First stop band for sound in a laminate of three layers

Longitudinal waves cross an infinite laminate of period 1, obeying −(p u′)′ = λ w u with λ = (2πν)². Its layers have thicknesses d = 0.3, 0.1 and 0.6, moduli p = 4, 1 and 50, and densities w = 12, 1.5 and 1. Bound the frequencies ν₁ and ν₂ at the edges of the first gap.

Bounds are rounded outwards (lower ones down, upper ones up). Percentages come from the printed numbers, and those after “at least” are rounded down.

The edges are the two lowest antiperiodic eigenvalues λⱼ = 1/xⱼ, and by Hadamard's theorem the period's transfer matrix has (2 + tr T)/4 = Π(1 − λxⱼ). A layer with r = d/p, m = wd and φ² = λrm multiplies (u, pu′) by [[cos φ, r sin φ/φ], [−λm sin φ/φ, cos φ]]. The running product T is a power series with exact rational coefficients, shown here cut short and rounded:

through layer | r | m | T₁₁ | T₁₂ | T₂₁ | T₂₂
1 | 0.075 | 3.6 | 1 − 0.135λ + 0.0030375λ² | 0.075 − 0.003375λ | −3.6λ + 0.162λ² | 1 − 0.135λ + 0.0030375λ²
2 | 0.1 | 0.15 | 1 − 0.5025λ + 0.021159λ² | 0.175 − 0.0176875λ | −3.75λ + 0.209625λ² | 1 − 0.15375λ + 0.0045938λ²
3 | 0.012 | 0.6 | 1 − 0.5511λ + 0.025540λ² | 0.187 − 0.0201769λ | −4.35λ + 0.525345λ² | 1 − 0.26235λ + 0.015888λ²

The full, unrounded product has
(2 + tr T)/4 ≈ 1 − 0.2033625 λ + 0.01035699 λ² − 0.0001933973 λ³ + 1.870854×10⁻⁶ λ⁴ − 1.110441×10⁻⁸ λ⁵ + …

The xⱼ are the Green's operator's eigenvalues, all positive, and Newton's identities give its traces sₙ = Σ xⱼⁿ:
s₁ = Σr Σm/4 = 0.187×4.35/4 = 0.2033625
s₂ ≈ 0.2033625 s₁ − 0.01035699 × 2 ≈ 0.02064233
s₃ ≈ 0.2033625 s₂ − 0.01035699 s₁ + 0.0001933973 × 3 ≈ 0.002671844
s₄ ≈ 0.2033625 s₃ − 0.01035699 s₂ + 0.0001933973 s₁ − 1.870854×10⁻⁶ × 4 ≈ 0.0003614068
s₅ ≈ 0.2033625 s₄ − 0.01035699 s₃ + 0.0001933973 s₂ − 1.870854×10⁻⁶ s₁ + 1.110441×10⁻⁸ × 5 ≈ 4.949156×10⁻⁵

Since x₁ ≤ s₁, ν₁ ≥ 0.352 (Lyapunov, Krein). The ratio sₙ/sₙ₋₁ bounds x₁ from below, being a weighted mean of the xⱼ. Likewise the roots of (s₃ − xs₂)(s₅ − xs₄) = (s₄ − xs₃)² are Ritz values, and bound x₁ and x₂ from below. From these s₂ to s₅, x² − 0.174164x + 0.00503487 ≈ 0, so x₁ ≥ 0.13756 and x₂ ≥ 0.0366. Each leaves less of s₅ for the other: x₁⁵ + x₂⁵ ≤ s₅, with x₂ ≤ x₁, gives x₁ ≤ 0.13766 and x₂ ≤ 0.0473. The exact traces confirm all four. Without rounding, in terms of ν = 1/(2π√x), and ending at other traces, against a true gap of about 0.36686 (uncertified, from the roots of 2 + tr T):

last trace | ν₁ | ν₂ | share of the gap proved
1 | ≥ 0.352 | ≥ 0.499 | none
2 | [0.419, 0.500] | ≥ 0.499 | none
3 | [0.427, 0.443] | ≥ 0.564 | 33.0%
4 | [0.4286, 0.4311] | [0.633, 1.123] | 55.0%
5 | [0.42896, 0.42912] | [0.734, 0.832] | 83.1%
6 | [0.4289977, 0.4290052] | [0.780, 0.802] | 95.7%
7 | [0.4289994, 0.4289999] | [0.7927, 0.7970] | 99.1%
8 | [0.4289995, 0.4289996] | [0.79525, 0.79607] | 99.8%
9 | [0.4289995, 0.4289996] | [0.79573, 0.79591] | 99.96%

Nine traces take 16 ms and forbid 0.4289996 < ν < 0.79573, a band 60% as wide as its central frequency. By their upper bounds, the two edges supply at least 67% and 19% of s₁, and 97% and 2.3% of s₃. The travel time is Σ√(rm) ≈ 0.520 + 0.122 + 0.0849, so Bragg's condition gives ν ≈ 0.688, inside the gap.